The critical coupling of a finite-range well in three dimensions

(a) A particle in three dimensions has H = p² − λv, with ħ = 1, v = 1 + r for r < 1 and v = 0 beyond. Enclose the coupling λ₁ above which it has a negative level.
(b) As in (a), with v = 1 + r² in place of 1 + r.

Bounds are rounded outwards (lower ones down, upper ones up), and β is rounded up. Gaps and percentages come from the rounded numbers as printed.

(a) The lowest state f is radial. Here ∇²f = f″ + 2f′/r, with weight r². At zero energy f ∝ 1/r outside, so f′(1) = −f(1). Let G invert f ↦ −∇²f; here Grⁿ = (n + 3 − rⁿ⁺²)/((n + 2)(n + 3)). Then 1/λ₁ is the top eigenvalue of the positive Birman–Schwinger operator K = Gv. The trace of K is (Gv)(0) = 1/2 + 1/3 = 5/6, so λ₁ ≥ 6/5 = 1.2.

For f > 0 and g = Kf, −∇²g = vf, so Barta's inequality and the Rayleigh quotient of g give inf f/g ≤ λ₁ ≤ ∫vfg/∫vg². Integrals use ∫rⁿ = 1/(n + 3) with the weight.

With f = 3 − r², vf = 3 + 3r − r² − r³ and g = (1/60)h, where h = 123 − 30r² − 15r³ + 3r⁴ + 2r⁵.
  ∫vfh = 123 + 369/4 − 213/5 − 43 − 6/7 + 15/2 + 2 − 1/2 − 2/11 = 211921/1540
  ∫vh² = 5043 + 15129/4 − 1476 − 1845 − 2052/7 + 1515/4 + 479/3 − 33/2 − 261/11 − 13/4 + 16/13 + 2/7 = 68559247/12012
So λ₁ ≤ 60·(211921/1540)/(68559247/12012) < 1.44661782.

By the trace, K's other eigenvalues are at most 5/6 − 68559247/99179028 ≤ 0.15 = β. This f has ∫vf² = 3 + 9/4 − 6/5 − 1 + 1/7 + 1/8 = 929/280, and Temple's inequality for K gives λ₁ ≥ (∫vfg − β∫vf²)/(∫vg² − β∫vfg) = (211921/92400 − 0.15·(929/280))/(68559247/43243200 − 0.15·(211921/92400)) > 1.44661610.

So 1.44661610 ≤ λ₁ ≤ 1.44661782, a gap of 0.00012% of λ₁ itself. Numerically (uncertified) λ₁ ≈ 1.446617258. On the same scale the lower bounds 1.20000000 and 1.44661610 miss it by 17% and under 0.0001%, and the upper by under 0.0001%.

(b) The trace of K is (Gv)(0) = 1/2 + 1/4 = 3/4, so λ₁ ≥ 4/3 > 1.3333333.

With f = 3 − r², vf = 3 + 2r² − r⁴ and g = (1/210)h, where h = 385 − 105r² − 21r⁴ + 5r⁶.
  (385 − 105r² − 21r⁴ + 5r⁶)(f/g − 35/22) = 35/2 − 945r²/22 + 735r⁴/22 − 175r⁶/22 = (1 − r²)²(35/2 − 175r²/22) ≥ 0
  ∫vfh = 385 + 91 − 94 + 26/3 + 31/11 − 5/13 = 168640/429
  ∫vh² = 148225/3 + 13475 − 12285 + 3115/9 + 7651/11 − 63 − 37/3 + 25/17 = 86785792/1683
So λ₁ ≥ 35/22 > 1.5909090 and λ₁ ≤ 210·(168640/429)/(86785792/1683) < 1.6008775.

By the trace, K's other eigenvalues are at most 3/4 − 8814182/14110425 ≤ 0.13 = β. This f has ∫vf² = 3 + 3/5 − 5/7 + 1/9 = 944/315, and Temple's inequality for K gives λ₁ ≥ (∫vfg − β∫vf²)/(∫vg² − β∫vfg) = (16864/9009 − 0.13·(944/315))/(21696448/18555075 − 0.13·(16864/9009)) > 1.6008586.

So 1.6008586 ≤ λ₁ ≤ 1.6008775, a gap of 0.0012% of λ₁ itself. Numerically (uncertified) λ₁ ≈ 1.60086988. On the same scale the lower bounds 1.3333333, 1.5909090 and 1.6008586 miss it by 17%, 0.62% and 0.00070%, and the upper by 0.00048%.